A moment bootstrap for the Hubbard model on the strained honeycomb lattice at n = 3/8

Spin-½ electrons move on an infinite two-dimensional lattice with sites A and B in each cell. Each cell's bonds, with the far end's cell offset in brackets, are of two types:
  α (zigzag chains): B–A(1,0), B–A(0,1), with t = 1
  β (between chains): A–B, with t = 1.4
Each site has three bonds.

  H = −Σ_bonds t T_ij + Σ_sites U d_i,

with T_ij = Σ_σ (c†_iσ c_jσ + h.c.), n_i = n_i↑ + n_i↓ and d_i = n_i↑ n_i↓. Here U = 2. There are n = 3/8 electrons per site, or 3/4 per cell, and e is the ground-state energy per site. Which families of operators raise the lower bound on e most?

Bounds on e are rounded outwards (lower ones down, upper ones up), and a tiny safety margin can shift even round values. Gaps and percentages come from the rounded bounds.

For any operators O_a, the matrix ⟨O_a† O_b⟩ is positive semidefinite. The expectation values (moments) of a ground state averaged over the symmetries of H obey this. So the least energy of all symmetric moments that do, and that have the given density, is a lower bound, which a sum of squares certifies. Sites are named by position, so B10 is site B of cell (1,0). The equation of motion
  [c↑(A11), H] = −[c↑(B01) + c↑(B10)] + 2 n↓(A11) c↑(A11) − 1.4 c↑(B11)
suggests which O to try.

Positive density matrices on single bonds, kept throughout, give e ≥ −1.27501. At that optimum the amplitudes g = ⟨c†_i↑ c_j↑⟩ around a site have Σg² = 3 × 0.1875² ≈ 0.105, within Pauli's limit ⟨n↑⟩(1 − ⟨n↑⟩) = 0.1875 × 0.8125 ≈ 0.152. Operators are taken from windows: those of radius 0 to 3, counted in bonds, around the sites B00 A01 hold 2, 6, 14 and 24 sites. Taking as O every c_i and c†_i in the largest window gives −1.04916. That optimum has Σg² = 2 × 0.1457² + 0.1666² ≈ 0.070. The site is empty, spin up, spin down or doubly occupied with probabilities 0.625, 0.1875, 0.1875 and 0, for which Cauchy–Schwarz allows 0.1875(√0.625 + √0)² ≈ 0.117. Adding b_iσ = (2n_i,−σ − 1)c_iσ gives −1.01059. With windows of radius 0, 1, 2 and 3 this bound is −1.27501, −1.17518, −1.02933 and −1.01059.

Upper bounds come from trial states. Uncorrelated sites, filled at random so as to minimize just the on-site terms, have energy 0. A Hartree–Fock state with no appreciable local spins and about equal densities on all sites gives e ≤ −0.94383. Separate strips holding 11/12 of the bonds, in matrix-product states of bond dimension 50, give e ≤ −0.88501. A gap is the distance from a lower bound to −0.94383, relative to the energy 0.94383 gained over the uncorrelated sites.

Each round now tries every remaining family and keeps the best. One-site operators fill the window of radius 2, and the others that of radius 1, which has 5 bonds. Here a pair i, j is a bond; a triple i, j, k is any three connected sites; ñ_i = n_i − 1; S is the spin. Adjoints and all spin components are included. The 4-site ρ is the density matrix of the sites A00 B00 A01 B01. A ground state also has ⟨[H, O]⟩ = 0, which is tried for number-conserving O of low degree whose equation needs no new moments. Trials above a size limit were skipped. Each entry is the rise of the rounded lower bound, in percent of the distance 0.06676 from −1.01059 to the upper bound, and 0 stands for anything under 0.05.
family | new moments at first | round 1 | round 2 | round 3 | round 4 | round 5
{n_i, n_i², S_i, c†_i c_j} | 135 | 0 | 0 | 0.3 | 0 | 0
{c_i c_i, c_i c_j} | 42 | 0 | 0 | 0 | 0 | 0
ñ_i c_j | 118 | 4.1 | 2.4 | 1.8 | kept | kept
S_i c_j | 128 | 8.0 | kept | kept | kept | kept
c†_i c_j c_j | 117 | 1.0 | 1.2 | 1.0 | 0.4 | kept
S_i S_j | 13 | 0 | 0 | 0 | 0 | 0
{c†_i b_j, b†_i b_j} | 110 | 0 | 0 | 0 | 0 | 0
S_i b_j | 128 | 5.1 | 1.3 | 0.3 | 0.1 | 0.1
c†_i c_j c_k | 624 | 0.4 | 2.5 | kept | kept | kept
4-site ρ | 483 | 0.8 | 1.1 | 0.7 | 0.1 | not tried
⟨[H, O]⟩ = 0 | 0 | 0.5 | 0.1 | 0.3 | 0.4 | 1.4
Once S_i c_j is in, the gain from c†_i c_j c_k grows from 0.4% to 2.5%. Once c†_i c_j c_j is in, the gain from ⟨[H, O]⟩ = 0 grows from 0.4% to 1.4%. Most of what S_i b_j offered in round 1 is also supplied by S_i c_j.

In the ladder each row adds to those above it. The last columns are some uncertified means at one optimum. Sums and limits use their unrounded values.
added | moments | largest matrix | seconds for this solve alone | lower bound | gap | d_i | T_ij on α | T_ij on β | S_i·S_j on α | S_i·S_j on β | Σg² | its Cauchy–Schwarz limit
bonds only | 18 | 4 | <0.1 | −1.27501 | 35% | 0.000 | 0.750 | 0.750 | 0.000 | 0.000 | 0.105 | 0.117
c_i | 50 | 24 | <0.1 | −1.04916 | 11% | 0.000 | 0.583 | 0.666 | −0.014 | −0.007 | 0.070 | 0.117
b_i | 122 | 48 | 0.1 | −1.01059 | 7.1% | 0.009 | 0.566 | 0.660 | −0.074 | −0.038 | 0.067 | 0.141
S_i c_j | 250 | 58 | 0.2 | −1.00523 | 6.5% | 0.014 | 0.573 | 0.658 | −0.025 | −0.031 | 0.068 | 0.146
c†_i c_j c_k | 948 | 94 | 2 | −1.00356 | 6.3% | 0.015 | 0.572 | 0.659 | −0.024 | −0.031 | 0.068 | 0.147
ñ_i c_j | 1094 | 104 | 3 | −1.00236 | 6.2% | 0.015 | 0.572 | 0.659 | −0.025 | −0.032 | 0.068 | 0.147
c†_i c_j c_j | 1256 | 114 | 5 | −1.00206 | 6.2% | 0.015 | 0.572 | 0.659 | −0.025 | −0.032 | 0.068 | 0.147
⟨[H, O]⟩ = 0 | 1256 | 114 | 4 | −1.00113 | 6.1% | 0.017 | 0.573 | 0.661 | −0.026 | −0.033 | 0.068 | 0.148
all the others at once | 2172 | 124 | 13 | −1.00097 | 6.1% | 0.017 | 0.573 | 0.661 | −0.026 | −0.033 | 0.068 | 0.148

From the bound −1.00113 after round 5, leaving out c_i costs 0.08687; b_i costs 0.00627; S_i c_j costs 0.00188; ñ_i c_j costs 0.00143; c†_i c_j c_j costs 0.00094; ⟨[H, O]⟩ = 0 costs 0.00093; c†_i c_j c_k costs 0.00083.

The gap 0.05714 of the best bound splits among the terms of H by the difference of their uncertified means:
term | coefficient per site | mean in the bound | in the best trial state | part of the gap
d_i | 2 | 0.017 | 0.035 | 0.036
T_ij on α bonds | −1 | 0.573 | 0.560 | 0.013
T_ij on β bonds | −0.7 | 0.661 | 0.649 | 0.008

Result: −1.00097 ≤ e ≤ −0.94383, a gap of 6.1%.